Lower bounds from smaller clusters, for a biexciton on an ionized donor with hole mass 5 and electron mass 1 in a plane

Five point charges move in a continuous plane, with H = Σ pᵢ²/2mᵢ + Σᵢ<ⱼ qᵢqⱼ/rᵢⱼ and ħ = 1. Particles 1 to 5 have charges +1, +1, +1, −1, −1 and masses ∞, 5, 5, 1, 1. E is the bottom of the spectrum, with identical particles symmetric in space. Labels such as 14 name groups of particles. Bound E by splitting H.

Bounds are rounded outwards (lower ones down, upper ones up). Gaps, and percentages of them, come from the printed numbers.

If H is split into pieces, E is at least the sum of their ground energies. An attraction −g/r with kinetic energy νk²/2, where the momentum k is conjugate to the separation, has the ground energy −2g²/ν. An isolated pair has ν = 1/mᵢ + 1/mⱼ:
attracting pairs | g | ν | energy alone
14, 15 | 1 | 1 | −2
24, 25, 34, 35 | 1 | 1.2 | −5/3

Drop the repulsions (12, 13, 23, 45) and divide each particle's kinetic energy equally among its attractions. Rounded down, the pairs get ν₁₄ = ν₁₅ = 1/3; ν₂₄ = ν₂₅ = ν₃₄ = ν₃₅ = 13/30, so E ≥ −2[2 × 1/(1/3) + 4 × 1/(13/30)] ≥ −30.462. Better, particle 2 gives 0.5 to 24 and 0.5 to 25; 3 gives 0.5 to 34 and 0.5 to 35; 4 gives 0.4 to 14, 0.3 to 24 and 0.3 to 34; 5 gives 0.4 to 15, 0.3 to 25 and 0.3 to 35. Then ν₁₄ = ν₁₅ = ν₂₄ = ν₂₅ = ν₃₄ = ν₃₅ = 0.4, and E ≥ −2[6 × 1/0.4] = −30.000.

Any combination Σcₙpₙ with cⱼ − cᵢ = 1 (and c₁ = 0) is conjugate to the separation of i and j. A semidefinite program picks
k₁₄ = 0.189p₂ + 0.189p₃ + p₄ + 0.1p₅, ν₁₄ = 0.519
k₁₅ = 0.189p₂ + 0.189p₃ + 0.1p₄ + p₅, ν₁₅ = 0.519
k₂₄ = −0.369p₂ + 0.043p₃ + 0.631p₄ − 0.07p₅, ν₂₄ = 0.589
k₂₅ = −0.369p₂ + 0.043p₃ − 0.07p₄ + 0.631p₅, ν₂₅ = 0.589
k₃₄ = 0.043p₂ − 0.369p₃ + 0.631p₄ − 0.07p₅, ν₃₄ = 0.589
k₃₅ = 0.043p₂ − 0.369p₃ − 0.07p₄ + 0.631p₅, ν₃₅ = 0.589
To three decimals, Σνk² is 0.2p₂² + 0.2p₃² + 0.999p₄² + 0.999p₅² − 0.001p₂·p₃ − 0.001p₄·p₅, and twice the kinetic energy is 0.2p₂² + 0.2p₃² + p₄² + p₅². Unrounded, the latter minus the former is positive semidefinite. So E ≥ −2[2 × 1/0.519 + 4 × 1/0.589] ≥ −21.290.

A triple can also keep part of a repulsion. Each takes a positive part of the kinetic form, which fixes its three ν (rounded here, with their shares of the isolated values; the rest of each is spent in triples that lack that pair). Its energy is at least inf (hφ)/φ for its Hamiltonian h and any φ > 0 (Barta). Here log φ is a polynomial of 255 terms in compactified distances, and Bernstein expansions verify the infimum. With optimized shares:
145: potential −0.29/r₁₄ − 0.29/r₁₅ + 0.37/r₄₅, with ν₁₄ = 0.1775 (18%), ν₁₅ = 0.1775 (18%), ν₄₅ = 0.0979 (4.9%). Its pair 14 alone would have −0.9476, and the triple is above −0.9618.
245 (and likewise 345): potential −0.23/r₂₄ − 0.23/r₂₅ + 0.315/r₄₅, with ν₂₄ = 0.1840 (15%), ν₂₅ = 0.1840 (15%), ν₄₅ = 0.0301 (1.5%). Its pair 24 alone would have −0.5750, and the triple is above −0.5814.
124 (and likewise 125, 134, 135): potential −0.355/r₁₄ − 0.43/r₂₄ + 0.5/r₁₂, with ν₁₄ = 0.2942 (29%), ν₂₄ = 0.4040 (34%), ν₁₂ = 0.0171 (8.6%). Its pair 24 alone would have −0.9153, and the triple is above −0.9929.
234 (and likewise 235): potential −0.34/r₂₄ − 0.34/r₃₄ + 0.5/r₂₃, with ν₂₄ = 0.2939 (24%), ν₃₄ = 0.2939 (24%), ν₂₃ = 0.0075 (1.9%). Its pair 24 alone would have −0.7867, and the triple is above −0.7920.
So E ≥ −0.9618 − 2 × 0.5814 − 4 × 0.9929 − 2 × 0.7920 ≥ −7.681.

From above, 300 correlated Gaussians give E ≤ −4.822, in ball arithmetic. Relative to that energy:
pieces | E ≥ | gap | seconds
pairs, equal shares | −30.462 | 532% | –
pairs, tuned shares | −30.000 | 522% | –
pairs, mixed momenta | −21.290 | 342% | 0.04
triples | −7.681 | 59% | 97
Thus −7.681 ≤ E ≤ −4.822, from the row for triples. Triples close 83% of the gap that pairs leave.

The rest is uncertified. The triples' own trial energies add up to −7.613, so up to about 2.4% of their gap comes from bounding them, and the rest from the splitting. With the repulsions dropped, the best triples would give about −19.9. In the Gaussian state the repulsion is 3.22 (12, 13), 1.26 (23) and 1.82 (45), or 38% of the pairs' gap of 16.468. Each triple's mean in that state exceeds its bound. The last column is the loss, relative to |E|, of the best splitting without that triple and its copies.
triple | mean | excess, over all copies | loss without it
145 | −0.5807 | 0.3811 | 7.1%
245 (×2) | −0.2009 | 0.7610 | 14%
124 (×4) | −0.7108 | 1.1284 | 101%
234 (×2) | −0.4985 | 0.5870 | 30%

The relaxations' optimal ⟨1/r⟩, beside the Gaussian state's:
pairs | coupling | pairs' optimum | triples' optimum | Gaussians
12, 13 | +1 | dropped | 1.5 | 1.61
14, 15 | −1 | 7.71 | 3.8 | 3.17
23 | +1 | dropped | 1.1 | 1.26
24, 25, 34, 35 | −1 | 6.79 | 3.1 | 2.40
45 | +1 | dropped | 0.90 | 1.82